Spin conditions in density-matrix bounds: PtCl, (11e, 7o)

The bond length is set to 2.20 Å. H is the Coulomb Hamiltonian of 11 electrons in the 7 natural orbitals of a ²A₁ CASSCF/def2-SVP (core potential on Pt) solution, with 12 inner orbitals (6 a₁, 3 b₁, 3 b₂) kept full. This finite model is defined by its integrals in double precision, and its lower bounds say nothing about the continuum.

Orbitals (C2v labels; main atomic weights):
1 (a₁), 2 (a₂): Pt 5dδ
3 (b₁), 4 (b₂): π*; Pt 5d 83%, Cl 3p 17%
5 (a₁): σ; Cl 3p 76%, Pt 5d 16%
6 (a₁): σ on Pt; Pt 5d 71%, Pt 6s 21%
7 (a₁): σ*; Pt 6s 61%, Cl 3p 15%, non-valence 11%

The determinant Φ with occupations |2222210⟩ and unpaired spins up lies at −577.7713 hartree. E is H's lowest doublet eigenvalue, in millihartree (mEh) from there, and −E will be called the correlation energy. How much does each way of imposing the spin tighten the lower bound, and can the bounds order the doublet and the quartet of this H?

Energy bounds are rounded outwards (lower ones down, upper ones up). The gaps and percentages that follow come from the printed numbers, and are rounded up where marked ≤.

⟨H⟩ is linear in the one- and two-electron density matrices (the moments), so its minimum under conditions that every state obeys is a lower bound, here certified in interval arithmetic. The minimizing moments are called the optimum. With annihilators a, occupations n = a†a and their total N, ⟨B†B⟩ ≥ 0 for any linear combination B of monomials aa (D), a†a† (Q) or a†a (G). For aaa (T1) or a†aa (T2), the three-electron terms cancel in ⟨B†B + BB†⟩ ≥ 0. T2′ is ⟨B†B + CC†⟩ ≥ 0, where C is of type a†aa and B adds single annihilators to it.

Full CI (34 ²A₁ functions) gives a state Ψ with the leading weights |2222210⟩ 0.983, |2222012⟩ 0.0090, |2222111⟩ 0.0032, |2222021⟩ 0.0023, |2220212⟩ 0.00071, |2202212⟩ 0.00071 and occupations 1.999, 1.999, 1.998, 1.998, 1.974, 1.003, 0.028. Ψ proves E ≤ −13.250 and is numerically exact, so a lower bound's gap to that is its own slack. The lowest quartet (⁴B₁, led by |2212211⟩ 0.777, |2121221⟩ 0.102) is at most 191.259.

With only ⟨X(N − 11)⟩ = 0, for X = 1 or a†a, every spin is admitted. ⟨X(S_z − 1/2)⟩ = 0 admits every S ≥ 1/2. ⟨S²⟩ = 3/4 can also be put on spin-averaged moments. One can also fix ⟨S²⟩ together with any S_z of the doublet. In the top component, S_z = 1/2, which is Ψ's and has 6 ↑ and 5 ↓ electrons, ⟨S₋S₊⟩ = 3/4 − 1/2×3/2 = 0, so ⟨XS₊⟩ = 0 as well.

Lower bounds on E, with gaps over the correlation energy:
imposed | moments | DQG | DQG+T1 | DQG+T1+T2′ | seconds | ⟨S²⟩ at DQG
no spin | 215 | −15.64 (18%) | −14.783 (12%) | −13.291 (0.31%) | 0.1/0.2/1.0 | 0.73
S², averaged | 215 | −15.57 (18%) | −14.777 (12%) | −13.291 (0.31%) | 0.09/0.2/1 | 0.75
S_z = 1/2 alone | 513 | −13.313 (0.48%) | −13.278 (0.21%) | −13.251 (≤ 0.0076%) | 0.4/0.7/4.1 | 0.75
S², S_z = 1/2, S₊ | 513 | −13.309 (0.45%) | −13.277 (0.20%) | −13.251 (≤ 0.0076%) | 0.3/0.6/3.7 | 0.75

The top component closes 97% of the averaged DQG gap.

Even in the top component, the DQG optimum violates T1, for example on orbitals 3, 4 [π*], 5 [σ] and 7 [σ*]. Take B₁ = a₅↓a₄↓a₄↑, B₂ = a₅↓a₃↓a₃↑ and B₃ = a₇↓a₇↑a₅↓ (braces are anticommutators).
rounded mean of | Ψ | DQG
{B₁†, B₁} = n₄↑n₄↓n₅↓ + (1−n₄↑)(1−n₄↓)(1−n₅↓) = 1 − n₄↑ − n₄↓ − n₅↓ + n₄↑n₄↓ + n₄↑n₅↓ + n₄↓n₅↓ | 0.98516 | 0.98487
{B₂†, B₂} = n₃↑n₃↓n₅↓ + (1−n₃↑)(1−n₃↓)(1−n₅↓) | 0.98515 | 0.98487
{B₃†, B₃} = n₅↓n₇↑n₇↓ + (1−n₅↓)(1−n₇↑)(1−n₇↓) | 0.00169 | 0.00143
{B₁†, B₂} = [n₅↓ + (1−n₅↓)]a†₄↑a†₄↓a₃↓a₃↑ = a†₄↑a†₄↓a₃↓a₃↑ | 0.00085 | 0.00083
{B₁†, B₃} = [n₅↓ + (1−n₅↓)]a†₄↑a†₄↓a₇↓a₇↑ = a†₄↑a†₄↓a₇↓a₇↑ | −0.02643 | −0.02769
{B₂†, B₃} = [n₅↓ + (1−n₅↓)]a†₃↑a†₃↓a₇↓a₇↑ = a†₃↑a†₃↓a₇↓a₇↑ | −0.02643 | −0.02769
For B = B₁ + B₂ + 31B₃, the last column gives ⟨B†B + BB†⟩ = 0.98487 + 0.98487 + 961×0.00143 + 2×0.00083 − 62×0.02769 − 62×0.02769 = −0.08793, against 0.31878 in Ψ. Alone, this 3×3 block gives E ≥ −13.307, closing 3.4% of the gap.

There too, the DQG optimum violates T2, for example on orbitals 5 [σ], 6 [σ on Pt] and 7 [σ*]. Take B₁ = a†₆↑a₇↓a₅↓ and B₂ = a†₅↑a₇↓a₅↓.
rounded mean of | Ψ | DQG
{B₁†, B₁} = n₅↓(1−n₆↑)n₇↓ + (1−n₅↓)n₆↑(1−n₇↓) = n₆↑ − n₅↓n₆↑ + n₅↓n₇↓ − n₆↑n₇↓ | 0.0023 | 0.0018
{B₂†, B₂} = (1−n₅↑)n₅↓n₇↓ + n₅↑(1−n₅↓)(1−n₇↓) | 0.0022 | 0.0016
{B₁†, B₂} = −[n₅↓n₇↓ − (1−n₅↓)(1−n₇↓)]a†₅↑a₆↑ = (1 − n₅↓ − n₇↓)a†₅↑a₆↑ | −0.0022 | −0.0022
In the last column the cross term's size exceeds the Cauchy–Schwarz limit √(0.0018×0.0016) = 0.0017. For B = B₁ + B₂, ⟨B†B + BB†⟩ = 0.0018 + 0.0016 − 2×0.0022 = −0.0010, against 0.0001 in Ψ. Alone, this 2×2 block gives E ≥ −13.280, closing 49% of the gap.

With averaged moments, the DQG optimum violates T1, for example on orbitals 3 [π*], 5 [σ], 6 [σ on Pt] and 7 [σ*]. Take B₁ = a₇↓a₇↑a₆↑, B₂ = a₇↑a₃↓a₃↑ and B₃ = a₇↑a₅↓a₅↑.
rounded mean of | averaged Ψ | DQG
{B₁†, B₁} = n₆↑n₇↑n₇↓ + (1−n₆↑)(1−n₇↑)(1−n₇↓) = 1 − n₆↑ − n₇↑ − n₇↓ + n₆↑n₇↑ + n₆↑n₇↓ + n₇↑n₇↓ | 0.4968 | 0.4715
{B₂†, B₂} = n₃↑n₃↓n₇↑ + (1−n₃↑)(1−n₃↓)(1−n₇↑) | 0.0132 | 0.0161
{B₃†, B₃} = n₅↑n₅↓n₇↑ + (1−n₅↑)(1−n₅↓)(1−n₇↑) | 0.0033 | 0.0013
{B₁†, B₂} = −[n₇↑ + (1−n₇↑)]a†₆↑a†₇↓a₃↓a₃↑ = −a†₆↑a†₇↓a₃↓a₃↑ | −0.0059 | −0.0051
{B₁†, B₃} = −[n₇↑ + (1−n₇↑)]a†₆↑a†₇↓a₅↓a₅↑ = −a†₆↑a†₇↓a₅↓a₅↑ | −0.0241 | −0.0274
{B₂†, B₃} = [n₇↑ + (1−n₇↑)]a†₃↑a†₃↓a₅↓a₅↑ = a†₃↑a†₃↓a₅↓a₅↑ | 0.0031 | 0.0043
For B = B₁ − 3B₂ + 12B₃, the last column gives ⟨B†B + BB†⟩ = 0.4715 + 9×0.0161 + 144×0.0013 + 6×0.0051 − 24×0.0274 − 72×0.0043 = −0.1330, against 0.3246 in the averaged Ψ.

The quartet is bounded with averaged moments and ⟨S²⟩ = 15/4. With the top component's bounds and the two trial energies, that encloses its height above the doublet.
conditions | quartet ≥ | at least | at most
DQG | 191.153 | 191.153 − (−13.250) = 204.403 | 191.259 − (−13.309) = 204.568
DQG+T1 | 191.153 | 191.153 − (−13.250) = 204.403 | 191.259 − (−13.277) = 204.536
DQG+T1+T2′ | 191.213 | 191.213 − (−13.250) = 204.463 | 191.259 − (−13.251) = 204.510
DQG proves that the doublet is the lower of the two in these orbitals, and the last rung pins the splitting to a width of 0.047, or 0.023% of the trial energies' difference.